Bound states of a waveguide link with two leads

· A B C D E
F G H · I ·
↓ · ↓ · · ·

The lettered columns are 2, 2, 2, 2, 3 and 2 wide, and the rows, from the top, 2 and 3 high. Each arrow continues its row or column to infinity. With hard walls, bound the eigenvalues λₙ of −∇² below the continuum.

Bounds are rounded outwards (lower ones down, upper ones up). Gaps and binding energies come from the printed numbers.

The leads are 2 wide, so the continuum's edge is π²/4 = 2.467401. Hersch's method gives each shared border its own number p, and adds p∫ψ² over that border to the energy on one side and −p∫ψ² on the other, which changes nothing in total. Each piece then separates into intervals with these Robin coefficients at their ends (∞ at walls), and λ₁ is at least the lowest piece's level. The table gives each interval's two coefficients and its ground state, with rounded constants and coordinates measured within the piece, and adds up the exact levels, each rounded down.

piece | x ends: ground state | y ends: ground state | level ≥
A | (∞, 0.14): sin(0.866x) | (−0.5, ∞): (2−y) | 0.749
B | (−0.14, 1.3): sin(0.467(2−x) + 0.35) | (−0.08, ∞): sin(0.731(2−y)) | 0.218 + 0.534 = 0.752
C | (−1.3, 0.61): cosh(1.31(2−x) + 0.51) | (∞, ∞): sin(πy/2) | −1.704 + 2.467 = 0.763
D | (−0.61, 1.32): sinh(0.597(3−x) + 0.49) | (0.62, ∞): sin(1.05(2−y)) | −0.357 + 1.106 = 0.749
E | (−1.32, ∞): sinh(1.31(2−x)) | (∞, ∞): sin(πy/2) | −1.706 + 2.467 = 0.761
F | (∞, −0.48): sin(0.173x) | (1.31, ∞): sin(0.855(3−y)) | 0.029 + 0.730 = 0.759
G | (0.48, 0.08): cos(0.477x − 0.79) | (∞, 0.5): sin(0.725y) | 0.227 + 0.525 = 0.752
H | (−0.08, ∞): sin(0.731(2−x)) | (1.31, 0.08): sin(0.466y + 0.34) | 0.534 + 0.217 = 0.751
I | (∞, ∞): sin(πx/3) | (∞, −0.62): sinh(0.584y) | 1.096 − 0.341 = 0.755

The leads at F and H, with p = −1.31, have π²/4 − 1.31² ≥ 0.751. So λ₁ ≥ 0.749.

Cutting off a lead 1.5 widths down with a Robin wall of coefficient κ leaves a tail that costs at least its threshold minus κ². So λₙ is at least the smaller of that and the cut region's n-th level, which finite elements bound by Lehmann–Goerisch. The same functions, with tails that decay at the rate κ, give upper bounds. Binding is the edge minus the upper bound.

n | κ | lower | upper | binding/edge | gap/binding
1 | 1.281 | 0.825187 | 0.825193 | 66.6% | 0.00037%
2 | 1.071 | 1.31911 | 1.31914 | 46.5% | 0.0026%
3 | 0.9349 | 1.59304 | 1.59306 | 35.4% | 0.0023%
4 | 0.6828 | 2.00099 | 2.00103 | 18.9% | 0.0086%
5 | 0.36 | 2.33770 | 2.33772 | 5.26% | 0.015%
6 | 0.06336 | 2.463314 | 2.463378 | 0.16% | 1.6%

Neumann cuts at the arrows' tails leave level 7 at or above 2.868, so exactly six levels lie below the edge. The maps give the trial probabilities in percent (uncertified), with the sign of ψ, or ± where both signs matter.

n = 1, with under 1% in the leads:
 · 11 11 <1 <1 <1
 6 44 28  · <1  ·

n = 2, with under 1% in the leads:
  ·  <1  <1  +2 +45  +1
 <1  <1  <1   · +52   ·

n = 3, with 3% in the leads:
  ·  −6 −19  −1  <1  <1
+38 +25  −8   ·  <1   ·

n = 4, with 9% in the leads:
  · −12 −13  −2  <1  <1
 −9 ±13 +42   ·  <1   ·

n = 5, with 1% in the leads:
  ·  +1  −2  −9 −29  −3
 −1  ±1  −1   · +52   ·

n = 6, with 59% in the leads:
 · +3 −8 −3 +3 +1
−8 +8 −4  · −3  ·